Grand potential of free fermions on a three-dimensional net with coordination 5 and 7 at T = 1

The infinite net has sites A and B in each cell (r₁,r₂,r₃). The bonds are A–A(1,0,0), A–A(0,1,0), A–B, A–B(−1,1,0), A–B(−1,0,−1), B–B(0,1,0) and their translates, where a bare letter means cell 0. Spinless fermions hop with the one-particle matrix h, whose elements are −1 on every bond, at zero chemical potential. With Boltzmann's constant 1, bound W = −T ln 2 − Ω, where Ω is the grand potential per site.

Bounds are rounded outwards (lower ones down, upper ones up), and the gaps between them come from the printed numbers.

Over h's eigenvalues ε, Ω = ⟨ε⟩/2 − T⟨ln 2cosh(ε/2T)⟩. So W is the mean of g(x) = ln cosh((1/2)√x) over the spectrum of x = h². As a sum of T ln(1 + x/ν²) over Matsubara frequencies ν, g has derivatives of alternating sign. The absolute entries of h map the site weights (3, 2) to (18, 13), at most 13/2 times as much, so x ≤ 169/4.

Summing the squares in a row of hᵏ gives the diagonal of h²ᵏ.
At A, h²: 7×1² = 7; h⁴: 7² + 4×3² + 6×2² + 12×1² = 121; h⁶: 2×20² + 2×18² + 2×16² + 13² + 4×6² + 8×5² + 4×4² + 14×3² + 5×2² + 12×1² = 2695.
At B, h²: 5×1² = 5; h⁴: 5² + 2×3² + 4×2² + 12×1² = 71; h⁶: 2×16² + 3×13² + 4×6² + 2×5² + 8×4² + 12×3² + 2² + 16×1² = 1469; h⁸: 71² + 2×65² + 2×48² + 2×44² + 2×34² + 4×33² + 6×26² + 2×19² + 2×14² + 12×10² + 4×8² + 2×7² + 16×6² + 8×5² + 10×4² + 6×2² + 16×1² = 36339.

For k = 0, 1, …, the moments mₖ = ⟨xᵏ⟩ begin 1, 6, 96, 2082, 52344, 1435266, 41669832, 1259779254. The means of (169/4 − x)xᵏ begin 145/4, 315/2, 1974, 71241/2, 776268, 37940313/2.

A Gauss, Radau or Lobatto rule replaces the spectrum by a few weighted nodes with the same moments up to order K, fixing none, one or both ends of x's range as nodes. The others are the roots of a polynomial that is orthogonal under the weight which vanishes at those ends. The rule integrates a Hermite interpolant of g, whose remainder has one sign, so rules with a node at 0 give lower bounds and the others upper bounds.
K = 1: Lobatto gives (145/169) g(0) + (24/169) g(169/4), so W ≥ 0.363.
   Gauss gives g(6), so W ≤ 0.615.
K = 2: Radau gives (5/8) g(0) + (3/8) g(16), so W ≥ 0.496.
   Radau gives 0.9563 g(126/29) + (192/4397) g(169/4) ≈ 0.446 + 0.112, so W ≤ 0.558.
K = 3: Lobatto gives (685/1222) g(0) + 0.4229 g(188/15) + 0.01657 g(169/4) ≈ 0 + 0.4675 + 0.0424, so W ≥ 0.509.
   Gauss, from the roots of 10x² − 251x + 546, gives 0.8228 g(2.406) + 0.1772 g(22.69) ≈ 0.226 + 0.301, so W ≤ 0.527.
K = 4: Radau, from the roots of 7x² − 244x + 1475, gives (683/1475) g(0) + 0.44255 g((122 − √4559)/7) + 0.09440 g((122 + √4559)/7) ≈ 0 + 0.3369 + 0.1807, so W ≥ 0.5176.
   Radau, from the roots of 9590x² − 201095x + 351498, gives 0.7719 g(1.925) + 0.22084 g(19.045) + 0.007306 g(169/4) ≈ 0.1725 + 0.3316 + 0.0187, so W ≤ 0.5228.
K = 5: Lobatto, from the roots of 761579x² − 23087708x + 117125783, gives 0.4270 g(0) + 0.44419 g(6.4420) + 0.12545 g(23.874) + 0.003398 g(169/4) ≈ 0 + 0.28959 + 0.22047 + 0.00869, so W ≥ 0.5187.
   Gauss, from the roots of 8879x³ − 391848x² + 3937953x − 4496388, gives 0.6799 g(1.307) + 0.2635 g(12.99) + 0.05659 g(29.84) ≈ 0.1055 + 0.2993 + 0.1156, so W ≤ 0.5204.

Gaps are relative to the last row's midpoint, W ≈ 0.520, and some odd K are skipped.
K | W ≥ | W ≤ | gap/W
6 | 0.51944 | 0.51998 | 0.10%
7 | 0.51956 | 0.51974 | 0.035%
8 | 0.519634 | 0.519693 | 0.011%
10 | 0.5196560 | 0.5196629 | 0.0013%
12 | 0.51965860 | 0.51965943 | 0.00016%
13 | 0.51965878 | 0.51965908 | 5.8×10⁻⁵%
These rules and 14 exact moments took 0.2 s. The high-temperature series begins 3/4 − 1/2 + 347/480 − 12359/8960 ≈ −0.4064, with growing terms from the second on. Over a range of T, K = 8 gives:
T | W ≥ | W ≤
4 | 0.180319 | 0.180320
2 | 0.328067 | 0.328068
1 | 0.519634 | 0.519693
1/2 | 0.6933 | 0.6966
1/4 | 0.806 | 0.827

Now reverse the hopping's sign on the A–A(1,0,0) bonds.
At A, h²: 7×1² = 7; h⁴: 7² + 6×2² + 16×1² = 89; h⁶: 2×16² + 13² + 2×12² + 2×10² + 14×3² + 9×2² + 20×1² = 1351.
At B, h²: 5×1² = 5; h⁴: 5² + 4×2² + 14×1² = 55; h⁶: 13² + 2×11² + 2×10² + 12×3² + 9×2² + 18×1² = 773.
The moments become 1, 6, 72, 1062, 17288, 298566, …, first differing at m₂. With the same K for both models, it takes K = 3 to prove that this lowers Ω, by W ≥ 0.540 against the old bound, W ≤ 0.527.